Borromean windows of ABCD and its parts, in Gaussian wells

Particles move in the three-dimensional continuum at zero total momentum, with H = Σkᵢpᵢ² + gΣxᵢⱼ v(rᵢⱼ), p = −i∇ and v(r) = −exp(−r²). Here k = ħ²/2m is 1 for A, 1/5 for B, 1 for C and 1 for D, and x is 1 for AB, 1.2 for AC, 1.4 for AD, 0 for BC, 0.8 for BD and 0 for CD. For ABC, ABD, ACD and ABCD, numbered as written, bound the critical g above which H has negative spectrum. Which can be bound while none of their parts is?

Bounds are rounded outwards (lower ones down, upper ones up), which can only narrow a proved window. The table's ratios come from the printed bounds, and are also rounded outwards.

Counting nodes at zero energy shows that p² + gv first binds at g₀ ∈ [2.684, 2.6841]. So a pair binds at g₀(kᵢ + kⱼ)/x, which is in [3.220, 3.221] for AB, [4.473, 4.474] for AC, [3.834, 3.835] for AD and [4.026, 4.027] for BD.
If the kinetic energy T is at least Σaᵢⱼpᵢⱼ², with each pᵢⱼ conjugate to rᵢⱼ, then H ≥ 0 for g ≤ g₀ min(a/x). The naive shares (kᵢ + kⱼ)/(number of bodies − 1) drop each pair's overall motion, and Hall and Post's (kᵢ + kⱼ)(mᵢ + mⱼ)/Σm do not. Better still, take a simplex with squared edges Dᵢⱼ, put (Dⱼₗ − Dᵢₗ)/2Dᵢⱼ of each spectator's pₗ into pᵢⱼ, match T whenever pᵢ = −pⱼ and the rest vanish, and tune D until a is nearly proportional to x. Shares and their equations are exact rationals, used unrounded, and decimals of a/x are rounded down. In the other direction, a trial state has negative energy above g = ⟨T⟩/⟨−Σxv⟩.

ABC. For AB and AC, the naive a/x = (3/5, 5/6) gives 1.610, and Hall and Post's (36/35, 10/21) gives only 1.278. Edges D₁₂ = 27, D₁₃ = 158 and D₂₃ = 147 give p₁₂ = (p₁ − p₂)/2 − (11/54)p₃, p₁₃ = (p₁ − p₃)/2 + (30/79)p₂ and p₂₃ = (p₂ − p₃)/2 + (131/294)p₁. Matching needs
a₁₂ + 0.0145 a₁₃ + 0.0030 a₂₃ ≈ 1.2
0.4952 a₁₂ + a₁₃ + 0.8941 a₂₃ ≈ 2
0.0878 a₁₂ + 0.7740 a₁₃ + a₂₃ ≈ 1.2
so T ≈ 1.180 p₁₂² + 1.414 p₁₃² + 0.001984 p₂₃². Now a/x ≥ (1.179, 1.178), and nothing binds up to 3.161. A Gaussian with ⟨r²⟩ ≈ (2.33, 5.72, 5.44) has ⟨T⟩ ≤ 1.726 and ⟨Σxv⟩ ≤ −0.3586, so its energy is negative from g = 4.814.

ABD. For AB, AD and BD, the naive a/x = (3/5, 5/7, 3/4) gives 1.610, and Hall and Post's (36/35, 20/49, 9/7) gives only 1.095. Edges D₁₂ = 31, D₁₃ = 46 and D₂₃ = 36 give p₁₂ = (p₁ − p₂)/2 − (5/31)p₃, p₁₃ = (p₁ − p₃)/2 + (5/92)p₂ and p₂₃ = (p₂ − p₃)/2 + (5/24)p₁. Matching needs
a₁₂ + 0.1986 a₁₃ + 0.0851 a₂₃ ≈ 1.2
0.4373 a₁₂ + a₁₃ + 0.5017 a₂₃ ≈ 2
0.1147 a₁₂ + 0.3073 a₁₃ + a₂₃ ≈ 1.2
so T ≈ 0.8905 p₁₂² + 1.253 p₁₃² + 0.7128 p₂₃². Now a/x ≥ (0.8905, 0.8949, 0.8910), and nothing binds up to 2.390. A Gaussian with ⟨r²⟩ ≈ (2.59, 3.62, 2.88) has ⟨T⟩ ≤ 2.112 and ⟨Σxv⟩ ≤ −0.6047, so its energy is negative from g = 3.493.

ACD. For AC and AD, the naive a/x = (5/6, 5/7) gives 1.917, and Hall and Post's (10/9, 20/21) gives 2.556. Edges D₁₂ = 41, D₁₃ = 14 and D₂₃ = 44 give p₁₂ = (p₁ − p₂)/2 + (15/41)p₃, p₁₃ = (p₁ − p₃)/2 + (3/28)p₂ and p₂₃ = (p₂ − p₃)/2 − (27/88)p₁. Matching needs
a₁₂ + 0.1543 a₁₃ + 0.6510 a₂₃ ≈ 2
0.0180 a₁₂ + a₁₃ + 0.0373 a₂₃ ≈ 2
0.7497 a₁₂ + 0.3686 a₁₃ + a₂₃ ≈ 2
so T ≈ 1.693 p₁₂² + 1.969 p₁₃² + 0.004911 p₂₃². Now a/x ≥ (1.410, 1.406), and nothing binds up to 3.773. A Gaussian with ⟨r²⟩ ≈ (3.71, 2.66, 4.71) has ⟨T⟩ ≤ 2.720 and ⟨Σxv⟩ ≤ −0.4892, so its energy is negative from g = 5.561.

ABCD. For AB, AC, AD and BD, the naive a/x = (2/5, 5/9, 10/21, 1/2) gives 1.073, and Hall and Post's (9/10, 5/12, 5/14, 9/8) gives only 0.958. Better, C's motion relative to ABD has the kinetic coefficient 8/7, which its own pairs can share, and that holds them unbound up to g₀ × (8/7)/1.2 ≥ 2.556. So ABD's bound, 2.390, applies to ABCD too.

Sums of correlated Gaussians (their number and time in brackets) give upper bounds. A cluster also has negative spectrum once any part of it does, which gives the better upper bound 3.221 for ABC (from AB) and 3.835 for ACD (from AD). The last column is the critical g relative to the g at which one of the cluster's pairs first binds, so it is at most 1.
cluster | critical g ≥ | ≤, small basis | ≤, large basis | ratio
ABC | 3.161 | 3.240 (8, 0.08 s) | 3.226 (32, 0.6 s) | [0.981, 1.000]
ABD | 2.390 | 2.888 (8, 0.08 s) | 2.854 (32, 0.5 s) | [0.742, 0.887]
ACD | 3.773 | 3.855 (8, 0.1 s) | 3.837 (32, 0.7 s) | [0.983, 1.000]
ABCD | 2.390 | 2.877 (10, 0.1 s) | 2.853 (48, 2.2 s) | [0.742, 0.887]
For ABC no window below the pair's 3.220 is proved. ABD is bound with no bound part for 2.854 < g ≤ 3.220. For ACD no window below the pair's 3.834 is proved. ABCD has negative spectrum before any pair does, but ABD is only excluded up to 2.390, so which of them binds first is undecided.